The ground-state spin of Fe₈ as a sulfide-bridged trigonal prism with both ends capped

All 8 sites are Fe³⁺ (s = 5/2). H = Σ J Sᵢ·Sⱼ over 15 bonds (model values, cm⁻¹):
J = 250 on 1–2, 1–3, 1–4, 2–3, 2–4, 3–4, 5–6, 5–7, 5–8, 6–7, 6–8, 7–8
J = 200 on 2–5, 3–6, 4–7
Without diagonalizing, which total spin from 0 to 20 has the least energy E(S)? M is the total Sᶻ.

Bounds are rounded outwards (lower ones down, upper ones up) unless marked “about”. Differences and the percentage come from the printed bounds.

Lieb–Mattis fails on the loop 1–2–3–1, with its 3 antiferromagnetic bonds. A best collinear state turns 3, 4, 5, 8 down and frustrates 1–2, 3–4, 5–8, 6–7, for an energy −22500 + 2×6250 = −10000 and |M| = 0.

S(A) sums the spins on the sites A, and a ⊗ b → c gives the sizes of two spins and of their sum. In a coupled state Sᵢ acts as gᵢS(A) (projection theorem), with g = 1 at first. Joining A to B adds the energy K times the product S(A)·S(B), where K = Σ J gᵢgⱼ over the bonds between them:
  Align S(1,7) to 5: g = 1/2.
  Align S(2,6) to 5: g = 1/2.
  Align S(3,5) to 5: g = 1/2.
  Align S(4,8) to 5: g = 1/2.
  S(1,7) with S(4,8), 5 ⊗ 5 → 0: product (0 − 30 − 30)/2 = −30, K = 2×250×(1/2)×(1/2) + 200×(1/2)×(1/2) = 175, energy −5250.
  S(2,6) with S(3,5), 5 ⊗ 5 → 0: product (0 − 30 − 30)/2 = −30, K = 2×250×(1/2)×(1/2) + 2×200×(1/2)×(1/2) = 225, energy −6750.
So min E ≤ −5250 − 6750 = −12000, with S = 0. A matrix-product state certifies E(0) ≤ −12392. Any sector with a lower bound above that is out.

Split H − 750M into solvable pieces, whose minima add up to a lower bound. M′ is a piece's own M:
  200 S₂·S₅ is least at 5/2 ⊗ 5/2 → 0: 200×(−8.75) = −1750; likewise S₃·S₆ and S₄·S₇
  125 S(1,2,3,4)² − 750M′ is least at spin 2: 125×6 − 750×2 = −750; likewise S(5,6,7,8)²
The pieces' fields total 750 on every site. Subtract the squares' s(s+1) terms, 8750. The sum is −3×1750 − 2×750 − 8750 = −15500, so at M = S, E(S) ≥ −15500 + 750S. That reaches −12392 at S ≈ 4.14, and excludes S ≥ 5.

A moment bound minimizes ⟨H⟩ requiring only ⟨O†O⟩ ≥ 0 for spin polynomials O of a given degree (at degree 3, scalars and vectors on connected sites), and that S² acts as S(S+1) in the moments used. Optimality adds two facts about a sector's lowest state: ⟨[H, Sᵢ·Sⱼ×Sₖ]⟩ = 0, and ⟨[O, [H, O]]⟩ ≥ 0 for O = Σ c Sᵢ·Sⱼ. Certified bounds on E(S) (costs are for S = 0), with a dash where one wasn't run:
S | multiplets | degree 1 (6 moments, <0.1 s) ≥ | degree 2 (59, 0.3 s) ≥ | + optimality (59, 0.1 s) ≥ | + degree 3 (305, 0.9 s) ≥ | trial ≤
0 | 2666 | −14001 | −12571 | −12555 | −12432 | −12392
1 | 7700 | −13876 | −12447 | −12433 | −12318 | −12267
2 | 11,900 | −13626 | −12200 | – | – | –
3 | 14,875 | −13251 | −11826 | – | – | –
4 | 16,429 | −12751 | −11321 | – | – | –
The spins not listed are already excluded.

Degree 1 removes none; degree 2 removes S = 2, 3 and 4; optimality removes none; degree 3 removes S = 1. E(0) is enclosed to 40 cm⁻¹ (0.32% of 12392). So the ground state has S = 0, as the collinear state suggests. The lowest level of another spin lies between −12318 + 12392 = 74 and −12267 + 12432 = 165 cm⁻¹ higher. In H − hM, no higher spin crosses before h = 74 cm⁻¹, about 79 T at g = 2 (0.9337 cm⁻¹ per tesla).

Uncertified, symmetrized ⟨Sᵢ·Sⱼ⟩ at S = 0 in the last relaxation (trial state in brackets), for one bond of each symmetry class: −2.94 (−2.85) on 1–2, −2.37 (−2.45) on 2–3, −7.43 (−7.41) on 2–5.